Moment hierarchy for the spin-1/2 Heisenberg model on a five-coordinated tetragonal net, J = (−1, 1, 0.3)

Spins 1/2 sit on an infinite five-coordinated tetragonal net. Its 3D cell has four sites (A1 to A4), and A4(1,0,0) is A4 shifted by (1,0,0) cells. Each cell's ten bonds form three symmetry classes:
class 1, J₁ = −1: A1–A2, A1–A3, A2–A4, A3–A4 (making squares)
class 2, J₂ = 1: A1–A4(1,0,0), A1–A4(0,0,−1), A2–A3(0,−1,0), A2–A3(−1,−1,−1) (making chains)
class 3, J₃ = 0.3: A1–A4(1,1,0), A2–A3(0,−1,−1) (making dimers)
H = Σ J Sᵢ·Sⱼ counts each bond once, with ħ = 1. Bound the ground-state energy per site, e.

Bounds and proved ranges are rounded outwards (lower ends down, upper ends up), and a tiny safety margin can shift even round values. Gaps and percentages come from the printed numbers.

Let c₁, c₂, c₃ be the means of ⟨S·S⟩ over each class. Then e = −c₁ + c₂ + 0.15 c₃. Adding angular momenta shows −c₁ ≥ −1/4 on a bond, 2c₂ ≥ −1 on a two-arm star (A1, A4(1,0,0), A4(0,0,−1)) and 2c₂ + c₃ ≥ −5/4 on a three-arm star (A1, A4(1,0,0), A4(0,0,−1), A4(1,1,0)). Multiplying by 1, 0.35 and 0.15 and summing gives e ≥ −0.7875.

Any state bounds e from above. These repeat a unit along the given cell vectors, perhaps with commuting or disjoint gates on top, so that interval arithmetic can evaluate them on the infinite lattice.
optimized unit | repeated by | e ≤
eight unentangled spins | (1,1,0) (1,0,1) (0,1,1) | −0.4625 + 10⁻⁶
eight spins with 20 commuting gates exp(−iθSᶻSᶻ), one a bond, in local axes | (1,1,0) (1,0,1) (0,1,1) | −0.5472
two 12-site clusters | (2,0,0) (1,1,2) (0,1,−1) | −0.5384
one 16-site cluster joined by four 4-site gates | (1,1,2) (1,−1,0) (0,1,−1) | −0.5544

The matrix ⟨P†Q⟩ over any list of operators is positive semidefinite in every state. A ground state averaged over symmetries keeps its energy, so entries can be equated under translations and 8 point operations, and many vanish or coincide by spin symmetries and time reversal. Optimizing over the remaining entries, or moments, is a semidefinite program, whose dual certificate is verified in interval arithmetic. The list is centred on A1, with 1 included, and reach is the sum of an operator's sites' distances from the centre, in bonds. For example, with A1, A2, A4(1,0,0) as sites 0 to 2, the matrix's real part, summed over components, includes
P \ Q | S₀ | S₁ | S₂ | iS₀×S₁ | iS₀×S₂
S₀ | 3/4 | c₁ | c₂ | −c₁ | −c₂
S₁ | c₁ | 3/4 | ⟨S₁·S₂⟩ | c₁ | 0
S₂ | c₂ | ⟨S₁·S₂⟩ | 3/4 | 0 | c₂
iS₀×S₁ | −c₁ | c₁ | 0 | 3/8 − (1/2)c₁ | (1/2)⟨S₁·S₂⟩
iS₀×S₂ | −c₂ | 0 | c₂ | (1/2)⟨S₁·S₂⟩ | 3/8 − (1/2)c₂

rung | operators added (how many) | moments | e ≥ | relative gap to −0.5544 | uncertified c₁, c₂, c₃ | seconds
1 | Sᵢ to reach 1 (6) | 10 | −1.6126 | 191% | 0.75, −0.75, −0.75 | <0.1
2 | Sᵢ to reach 2 (25) | 56 | −1.3876 | 150% | 0.75, −0.75, 0.75 | <0.1
3 | Sᵢ·Sⱼ on bonds to reach 4 (35) | 184 | −0.7699 | 39% | 0.19, −0.55, −0.23 | <0.1
4 | Sᵢ×Sⱼ on bonds to reach 4 (35) | 438 | −0.6130 | 11% | 0.20, −0.43, 0.10 | 0.1
5 | rank-2 SᵢSⱼ on bonds to reach 4 (35) | 438 | −0.6130 | 11% | 0.20, −0.43, 0.10 | 0.1
6 | products of spins two steps apart to reach 2 (87) | 1343 | −0.6019 | 8.6% | 0.18, −0.43, 0.09 | 1
7 | three-spin products to reach 3 (120) | 1343 | −0.5950 | 7.3% | 0.19, −0.42, 0.11 | 2
8 | Sᵢ to reach 3 (69); Sᵢ×Sⱼ on bonds to reach 5 (90); three-spin products to reach 4 (124) | 4131 | −0.5835 | 5.2% | 0.19, −0.41, 0.11 | 23
Rank 2 is the symmetric traceless part of the tensor product, and pairs two steps apart get all three products. Three-spin products live on connected triples, as Sᵢ(Sⱼ·Sₖ) and Sᵢ·(Sⱼ×Sₖ). The levels of a two-arm star require 2c₂ ≥ −1, but rungs 1, 2 and 3 have −1.50, −1.50 and −1.10. Rung 4 has −0.86.

Starting from rung 7's −0.5950, each group of operators is either dropped or extended by one shell, and the extensions' gains were used to choose rung 8:
operators | e ≥ if dropped | next reach (how many) | moments | e ≥ if extended
Sᵢ | −0.5991 | 3 (69) | 2498 | −0.5875
Sᵢ·Sⱼ on bonds | −0.5951 | 5 (90) | 2093 | −0.5943
Sᵢ×Sⱼ on bonds | −0.5996 | 5 (90) | 2832 | −0.5870
rank-2 SᵢSⱼ on bonds | −0.5950 | not run | – | –
products of spins two steps apart | −0.5987 | 3 (147) | 2128 | −0.5932
three-spin products | −0.6019 | 4 (124) | 1481 | −0.5950
Dropping three-spin products costs most, 0.0069 or 17% of that rung's gap. Of the extensions that were run, that of Sᵢ×Sⱼ on bonds gains most, 0.008 or 20% of that rung's gap. Adding Sᵢ·Sⱼ on bonds gained 0.6177 at first, but only 0.0001 of that is lost by dropping them now.

Rung 8 raises the −0.7875 worked out above to −0.5835, with a separate certificate that isn't printed. So −0.5835 ≤ e ≤ −0.5544, which is 0.0919 to 0.1210 below the unentangled state's −0.4625. Diagonalizing 16 sites with periods (1,1,2) (1,1,0) (1,−1,0) gives an uncertified −0.6033, which the lower bound rules out for the infinite lattice. Minimizing and maximizing a mean under rung 7 and e ≤ −0.5544 bounds it too.
symmetry-averaged mean | rung 8, uncertified | best trial state | proved range
c₁ | 0.186 | 0.191 | 0.084 to 0.243
c₂ | −0.415 | −0.391 | −0.460 to −0.324
c₃ | 0.114 | 0.184 | −0.292 to 0.243
S·S on A1–A4 (2 steps) | 0.170 | not run | ≥ −0.120
S·S on A1–A2(0,1,0) (2 steps) | −0.187 | not run | −0.296 to −0.010
S·S on A1–A1(1,0,0) (3 steps) | −0.177 | not run | −0.358 to 0.170
S·S on A1–A4(0,1,0) (3 steps) | −0.156 | not run | not run
S·S on A1–A4(1,0,−1) (4 steps) | 0.184 | not run | not run

At other values of the spin S, rung 7 and a state with commuting gates, its repeating unit and angles chosen afresh for each row, give these bounds, beside the rung's uncertified means, all divided by S²:
S | e/S² ≥ | e/S² ≤ | relative gap | c₁ | c₂ | c₃ | S·S on A1–A4
1 | −2.0771 | −1.9999 | 3.9% | 0.89 | −1.30 | 0.79 | 0.87
3/2 | −1.9925 | −1.9464 | 2.4% | 0.93 | −1.19 | 0.88 | 0.92
2 | −1.9537 | −1.9210 | 1.7% | 0.95 | −1.14 | 0.92 | 0.94
5/2 | −1.9316 | −1.9062 | 1.3% | 0.96 | −1.11 | 0.94 | 0.96
3 | −1.9172 | −1.8965 | 1.1% | 0.97 | −1.09 | 0.95 | 0.96